Three proposed lower bounds for three attracting masses, 1, 9 and 9

In the 3D continuum (ħ = 1), three particles with masses 1, 9 and 9 have
H = p₁²/2 + p₂²/18 + p₃²/18 − 5/r₁₂ − 5/r₁₃ − 2/r₂₃.
E is the bottom of the spectrum at zero total momentum, with no exchange symmetry imposed.
Test these claims.
(a) E is concave in the inverse masses and couplings, so they may be replaced by their means, 11/27 and 4. Hall and Post's bound then gives E ≥ −(9/8)·4²/(11/27).
(b) With reduced masses 0.9, 0.9 and 9/2, no pair can lie below its own ground state, so E ≥ −45/4 − 45/4 − 9.
(c) The local energy of exp(−9r₁₂/4 − 9r₁₃/4 − 9r₂₃/2) is at least its value for a large triangle, where the 1/r terms vanish and no cosine exceeds 1: E ≥ (−45/4 − 45/4 − 9 − 81/4 − 9/2 − 9/2)/4.

Final and intermediate bounds are rounded outwards (lower ones down, upper ones up) unless marked otherwise, with their coefficients rounded in the safe direction. The gap comes from the printed bounds.

1. A trial state. Any state's mean energy bounds E from above. Put r₁₂ = x + y, r₁₃ = x + z, r₂₃ = y + z, with volume r₁₂r₁₃r₂₃ dx dy dz. For the weight exp(−αx − βy − γz), let Π = αβγ. In units of 1/Π³, the overlap (the integral of 1) is 2(α + β + γ)(αβ + αγ + βγ) − 4Π, and the integral of 1/r₁₂ is 2α²β² + (α + β + γ)Π. By parts, ψ = e^(−F) has ⟨p²⟩ = ⟨∇²F⟩/2. Take ψ = exp(−r₁₂ − r₁₃ − 5r₂₃/2).
ψ² has (α, β, γ) = (4, 7, 7), Π = 196 and overlap 2·18·105 − 4·196 = 2996. 1/r₁₂ gives 2·28² + 3528 = 5096, 1/r₁₃ gives 2·28² + 3528 = 5096 and 1/r₂₃ gives 2·49² + 3528 = 8330.
Then p₁² gives 5096 + 5096 = 10192, p₂² gives 5096 + (5/2)·8330 = 25921 and p₃² gives 5096 + (5/2)·8330 = 25921. The kinetic energy is (1/2)·10192 + (1/18)·25921 + (1/18)·25921 = 71785/9 and the net attraction is 5·5096 + 5·5096 + 2·8330 = 67620.
Multiplying the exponents by λ gives ⟨H⟩ ≤ 2.6623λ² − 22.570λ. At λ ≈ 4.239, E ≤ −22.570²/(4·2.6623) ≤ −47.83.

2. A bound that holds. Each of these momenta is conjugate to its pair's separation, and is squared using p₁ + p₂ + p₃ = 0:
k₁₂ = 0.8p₁ − p₂/5, k₁₂² = 0.8p₁² + p₂²/5 − 0.16p₃²
k₁₃ = 0.8p₁ − p₃/5, k₁₃² = 0.8p₁² − 0.16p₂² + p₃²/5
k₂₃ = p₂/2 − p₃/2, k₂₃² = −p₁²/4 + p₂²/2 + p₃²/2
The kinetic energy is at least 0.325k₁₂² + 0.325k₁₃² + 0.0851k₂₃², term by term:
p₁²: 0.8·0.325 + 0.8·0.325 − (1/4)·0.0851 ≤ 1/2
p₂²: 0.2·0.325 − 0.16·0.325 + (1/2)·0.0851 ≤ 1/18
p₃²: −0.16·0.325 + 0.2·0.325 + (1/2)·0.0851 ≤ 1/18
As ak² − g/r ≥ −g²/(4a), E ≥ −(2·25/0.325 + 4/0.0851)/4 ≥ −50.22.

3. The claims.
(a) comes to −44.19 (rounded down), and is false: the trial state lies at least 3.64 below it. Concavity runs the other way: the symmetric system is the mean of the six relabellings of this one, so its energy is at least E.
(b) comes to −31.5, and is false: the trial state lies at least 16.33 below it. At zero total momentum the pairs' kinetic energies add up to the total only with the weights (mᵢ + mⱼ)/19, which are 10/19, 10/19 and 18/19.
(c) comes to −15.19 (rounded down), and is false: the trial state lies at least 32.64 below it. Those exponents are half the cusp values, so −5/(2r₁₂) − 5/(2r₁₃) − 1/r₂₃ is left over and the local energy has no lower bound.

Result: −50.22 ≤ E ≤ −47.83. The gap is 5.0% of the trial state's total binding, 47.83.